Borromean windows of AAAAAA and its parts, in soft-core wells

Particles move in the three-dimensional continuum at zero total momentum, with H = Σkᵢpᵢ² + gΣxᵢⱼ v(rᵢⱼ), p = −i∇ and v(r) = 1.5 exp(−(r/0.7)²) − exp(−r²). Here k = ħ²/2m is 1/2 for A, and x is 1 for AA. Like particles are bosons. For AAA, AAAA, AAAAA and AAAAAA, numbered as written, bound the critical g above which H has negative spectrum. Which can be bound while none of their parts is?

Bounds are rounded outwards (lower ones down, upper ones up), which can only narrow a proved window. The table's ratios come from the printed bounds, and are also rounded outwards.

Counting nodes at zero energy shows that p² + gv first binds at g₀ ∈ [7.2314, 7.2315]. So a pair binds at g₀(kᵢ + kⱼ)/x, which is in [7.231, 7.232] for AA.
If the kinetic energy T is at least Σaᵢⱼpᵢⱼ², with each pᵢⱼ conjugate to rᵢⱼ, then H ≥ 0 for g ≤ g₀ min(a/x). The naive shares (kᵢ + kⱼ)/(number of bodies − 1) drop each pair's overall motion, and Hall and Post's (kᵢ + kⱼ)(mᵢ + mⱼ)/Σm do not. Shares and their equations are exact rationals, used unrounded, and decimals of a/x are rounded down. In the other direction, a trial state has negative energy above g = ⟨T⟩/⟨−Σxv⟩.

AAA. For AA, the naive a/x = 1/2 gives 3.615, and Hall and Post's 2/3 gives 4.820.

AAAA. For AA, the naive a/x = 1/3 gives 2.410, and Hall and Post's 1/2 gives 3.615.

AAAAA. For AA, the naive a/x = 1/4 gives 1.807, and Hall and Post's 2/5 gives 2.892.

AAAAAA. For AA, the naive a/x = 1/5 gives 1.446, and Hall and Post's 1/3 gives 2.410.

Sums of correlated Gaussians (their number and time in brackets) give upper bounds. The last column is the critical g relative to the g at which one of the cluster's pairs first binds, so it is at most 1.
cluster | critical g ≥ | ≤, small basis | ≤, large basis | ratio
AAA | 4.820 | 5.791 (8, 0.2 s) | 5.759 (32, 3.0 s) | [0.666, 0.797]
AAAA | 3.615 | 4.609 (6, 0.8 s) | 4.588 (28, 17 s) | [0.499, 0.635]
AAAAA | 2.892 | 3.796 (5, 6.0 s) | 3.784 (12, 35 s) | [0.399, 0.524]
AAAAAA | 2.410 | 3.218 (4, 57 s) | 3.211 (7, 153 s) | [0.333, 0.445]
AAA is bound with no bound part for 5.759 < g ≤ 7.231. AAAA is bound with no bound part for 4.588 < g ≤ 4.820. AAAAA has negative spectrum before any pair does, but AAAA is only excluded up to 3.615, so which of them binds first is undecided. AAAAAA has negative spectrum before any pair does, but AAAAA is only excluded up to 2.892, so which of them binds first is undecided.